A wire network of seven cells at flux 1/12 per square

· · · 1 ·
· 2 · 1 3
4 5 1 1 6
5 5 · 6 6
7 · · · ·

Equal digits mark the unit squares of one cell, and thin wires follow the cells' outlines. With f = 1/12 flux quanta per square, bound the lowest eigenvalue λ of (−i d/ds − a)², where a is the vector potential along a wire and junctions are Kirchhoff. In a superconductor, λ sets the Little–Parks shift of Tc.

Bounds are rounded outwards (lower ones down, upper ones up). Percentages come from the printed bounds.

From the picture's lower left corner, the junctions are at A(4, 4), B(1, 3), C(2, 3), D(4, 3), E(5, 3), F(0, 2), G(2, 2), H(3, 2), I(0, 1), J(1, 1). A ring of length P whose flux is δ from an integer costs at least (2πδ/P)². Share out each wire's kinetic energy among rings:

cells enclosed | wires | P | flux | level | share | share×level ≥
2 | BC BC′ | 4 | 1/12 | π²/576 | 1/2 | 0.0085
3 | AD AE DE | 4 | 1/12 | π²/576 | 1/6 | 0.0028
4 | BF BF′ | 4 | 1/12 | π²/576 | 1/2 | 0.0085
6 | DE DH EH | 8 | 1/4 | π²/256 | 1/12 | 0.0032
7 | IJ IJ′ | 4 | 1/12 | π²/576 | 1/2 | 0.0085
1, 3 | AC AE CG DE DH GH | 12 | 5/12 | 25π²/5184 | 1/4 | 0.0118
1, 5 | AC AD BC BF DH FI GH GJ IJ | 16 | 7/12 | 25π²/9216 | 1/4 | 0.0066
1, 6 | AC AD CG DE EH GH | 14 | 7/12 | 25π²/7056 | 1/4 | 0.0087
3, 6 | AD AE DH EH | 10 | 1/3 | π²/225 | 1/3 | 0.0146
4, 5 | BC BF′ CG FI GJ IJ | 8 | 1/3 | π²/144 | 1/12 | 0.0057
2, 4, 5 | BC′ BF′ CG FI GJ IJ | 10 | 5/12 | π²/144 | 1/12 | 0.0057
2, 5, 7 | BC′ BF CG FI GJ IJ′ | 12 | 5/12 | 25π²/5184 | 1/4 | 0.0118
4, 5, 7 | BC BF′ CG FI GJ IJ′ | 10 | 5/12 | π²/144 | 1/12 | 0.0057
1, 3, 4, 5 | AC AE BC BF′ DE DH FI GH GJ IJ | 18 | 3/4 | π²/1296 | 1/12 | 0.0006
1, 2, 3, 4, 5, 6, 7 | AC AE BC′ BF′ EH FI GH GJ IJ′ | 24 | 7/6 | π²/5184 | 1/6 | 0.0003

No wire's shares may exceed 1 in all, and each wire collects share×level from every ring through it. The phase θ is for later.

wire | cells beside it | ℓ | θ = 2πf∫x dy | share used | cost per probability
AC | 1 | 5 | −π/3 | 1 | 0.0118 + 0.0066 + 0.0087 + 0.0006 + 0.0003 = 0.0280
AD | 1, 3 | 1 | −2π/3 | 1 | 0.0028 + 0.0066 + 0.0087 + 0.0146 = 0.0327
AE | 3 | 2 | −5π/6 | 1 | 0.0028 + 0.0118 + 0.0146 + 0.0006 + 0.0003 = 0.0301
BC | 2, 5 | 1 | 0 | 1 | 0.0085 + 0.0066 + 0.0057 + 0.0057 + 0.0006 = 0.0271
BC′ | 2 | 3 | −π/6 | 1 | 0.0085 + 0.0057 + 0.0118 + 0.0003 = 0.0263
BF | 4, 5 | 2 | −π/6 | 1 | 0.0085 + 0.0066 + 0.0118 = 0.0269
BF′ | 4 | 2 | 0 | 1 | 0.0085 + 0.0057 + 0.0057 + 0.0057 + 0.0006 + 0.0003 = 0.0265
CG | 1, 5 | 1 | −π/3 | 1 | 0.0118 + 0.0087 + 0.0057 + 0.0057 + 0.0118 + 0.0057 = 0.0494
DE | 3, 6 | 1 | 0 | 5/6 | 0.0028 + 0.0032 + 0.0118 + 0.0087 + 0.0006 = 0.0271
DH | 1, 6 | 2 | −2π/3 | 1 | 0.0032 + 0.0118 + 0.0066 + 0.0146 + 0.0006 = 0.0368
EH | 6 | 5 | −7π/6 | 5/6 | 0.0032 + 0.0087 + 0.0146 + 0.0003 = 0.0268
FI | 5 | 1 | 0 | 1 | 0.0066 + 0.0057 + 0.0057 + 0.0118 + 0.0057 + 0.0006 + 0.0003 = 0.0364
GH | 1 | 1 | 0 | 1 | 0.0118 + 0.0066 + 0.0087 + 0.0006 + 0.0003 = 0.0280
GJ | 5 | 2 | −π/3 | 1 | 0.0066 + 0.0057 + 0.0057 + 0.0118 + 0.0057 + 0.0006 + 0.0003 = 0.0364
IJ | 5, 7 | 1 | 0 | 1 | 0.0085 + 0.0066 + 0.0057 + 0.0057 + 0.0006 = 0.0271
IJ′ | 7 | 3 | π/6 | 1 | 0.0085 + 0.0118 + 0.0057 + 0.0003 = 0.0263

The cheapest wire bounds the whole, so λ ≥ 0.0263, set by BC′ and IJ′. From above, London's trial state has constant modulus. If its phase winds (0, 0, 0, 0, 0, 0, 0) times around the cells, its loop currents 2πj obey Kirchhoff's equations, with lengths as resistances and winding − flux as the source:

10j₁ − j₃ − j₅ − 2j₆ = −1/3
4j₂ − j₅ = −1/12
−j₁ + 4j₃ − j₆ = −1/12
4j₄ − 2j₅ = −1/12
−j₁ − j₂ − 2j₄ + 8j₅ − j₇ = −1/4
−2j₁ − j₃ + 8j₆ = −1/4
−j₅ + 4j₇ = −1/12

Thus j ≈ (−0.054130, −0.035736, −0.047031, −0.050638, −0.059610, −0.050661, −0.035736), and Σj×(right side) ≈ 0.059706. Times 4π², over the total length 33, this gives λ ≤ 0.07143. The windings (1, 0, 0, 0, 0, 0, 0) give the next-lowest value, 0.07569.

Solving on each wire gives an exact count. The levels below k² number Σ⌊kℓ/π⌋ plus the negative pivots of the Hermitian matrix with diagonal Σ cot kℓ and off-diagonals −Σexp(iθ)/sin kℓ.

Here every kℓ is below π, so only the pivots count.

k | pivots, A to J | count
0.2559 | 5.90, 8.42, 5.52, 6.69, 1.10, 4.28, 5.25, 0.954, 4.10, 0.0036 | 0
0.256 | 5.90, 8.41, 5.52, 6.69, 1.09, 4.28, 5.24, 0.949, 4.09, −0.00036 | 1

The count gives 0.065484 ≤ λ ≤ 0.065536. The rings reach 40% of that upper bound, and London's exceeds it by 9.0%.

The three methods at this and other fields:

flux f | rings' bound, best shares | λ | London's bound | windings
1/20 | 0.0154 | 0.0254 to 0.0255 | 0.0258 | (0, 0, 0, 0, 0, 0, 0)
1/12 | 0.0276 | 0.065484 to 0.065536 | 0.0715 | (0, 0, 0, 0, 0, 0, 0)
1/10 | 0.0349 | 0.0734 to 0.0735 | 0.0813 | (1, 0, 0, 0, 0, 0, 0)
1/5 | 0.0303 | 0.0802 to 0.0803 | 0.0848 | (1, 0, 0, 0, 1, 1, 0)
3/10 | 0.0228 | 0.0874 to 0.0875 | 0.128 | (1, 0, 0, 0, 1, 1, 0)
2/5 | 0.0373 | 0.134 to 0.135 | 0.245 | (2, 0, 0, 0, 2, 1, 0)
1/2 | 0.0543 | 0.147 to 0.148 | 0.321 | (2, 0, 0, 0, 2, 2, 0)